Ring puckering of 2,3-dihydrobenzofuran

Let x measure the puckering of the five-membered ring in 2,3-dihydrobenzofuran (SMILES c1ccc2c(c1)CCO2), as mass-weighted distance from planarity along a relaxed path, in units of 1.6 √u Å. In cm⁻¹, on the whole line,

H = −6.59 d²/dx² + V, V = −571.6x² + 318.2x⁴.

V was fitted to MP2/def2-TZVP energies for |x| ≤ 1.2 (rms error 2 cm⁻¹); the rounded numbers define H. Bound the lowest even and odd levels, E₀ and E₁, and their difference δ. All claims are about this model, not about experiment.

Bounds, including derived ones and any figure marked "at most", are rounded outwards (lower ones down, upper ones up). Widths, ratios and the percentage come from the printed numbers.

V has minima of −256.70 at x = ±0.948, with harmonic quantum 173.6. A tangent to V as a function of x² is an oscillator that lies under it:

V ≈ −258.54 + 2.05096x² + 318.2(x² − 0.9014)².

Dropping the last term gives E₀ ≥ −254.9, from −258.54 + √(6.59·2.05096). That falls short of the best upper bound below by 98% of the zero-point energy, 82.45. The tangent at x² = 0.925 gives E₁ ≥ −240.5, from −272.26 + 3√(6.59·17.07).

Bazley and Fox keep part of what was dropped: R² ≥ RPR for any projector P. For that take

V = −1683.278 + 892.12x² + 318.2(x² − 2.3)².

Its oscillator has states |n⟩ at −1683.278 + 76.6751(2n + 1), and R = x² − 2.3 has ⟨n|R|n⟩ = 0.04297(2n + 1) − 2.3 and ⟨n + 2|R|n⟩ = 0.04297√((n + 1)(n + 2)). The rest of V is 318.2R². With P on the first N states of a given parity, only finitely many levels move. For N = 1, R|0⟩ = −2.257|0⟩ + 0.06077|2⟩, so the even block is

[14.4, −43.6; −43.6, −1298.7],

with lowest eigenvalue at least −1301; the first unmoved even level is −993.2. The smaller of the two bounds E₀, and is still below the tangent bound. Upper ends in the table are Ritz values in the same N + 1 states.

N | E₀ | E₁ | δ | width/final δ | time
1 | [−1301, −38] | [−1148, −51] | [−1110, 1250] | 5400 | 6 ms
2 | [−996, −93] | [−844, −116] | [−751, 880] | 3700 | 8 ms
4 | [−398, −165] | [−260, −170] | [−95, 228] | 740 | 9 ms
6 | [−174.67, −174.23] | [−174.14, −173.80] | [0.09, 0.87] | 1.8 | 10 ms
8 | [−174.2508, −174.2465] | [−173.81180, −173.81116] | [0.4347, 0.4397] | 0.011 | 10 ms
10 | [−174.24729, −174.24717] | [−173.8112161, −173.8112071] | [0.43595, 0.43609] | 0.00032 | 10 ms
12 | [−174.2471892, −174.2471872] | [−173.81120836, −173.81120818] | [0.4359788, 0.4359811] | 5.3×10⁻⁶ | 30 ms

The two brackets separate at N = 6. At N = 4 the lower bound on E₀ is off by at most 230 and the upper one by at most 9.3. The last row also gives E₂ in [−38.993487, −38.993470] and E₃ in [−22.261784, −22.261778]. Since E₀ < V(0) = 0, the ground state of 2,3-dihydrobenzofuran dips at planarity; the higher eigenvalues of the last row's matrices show that exactly 4 levels lie below the barrier. The splitting is 13.070 to 13.071 GHz. E₃ − E₂ is 38 times δ. The semiclassical estimate 173.6·exp(−4.722)/√(eπ) = 0.529, with the barrier integral at the harmonic level, is 1.21 times δ.

With the same V and other masses, and R chosen afresh for each:

change | kinetic coefficient | N | E₀ | δ | lower end/0.4359788
D for H throughout | 4.47 | 12 | [−187.981, −187.980] | [0.075372, 0.075376] | 0.173
T for H throughout | 3.42 | 14 | [−196.241, −196.240] | [0.018187, 0.018189] | 0.0417

Gaps and ratios use the printed bounds unless stated. Intermediate decimals and uncertified values are each rounded from full precision. The final bounds are the row N = 12, and the worked block is the row N = 1.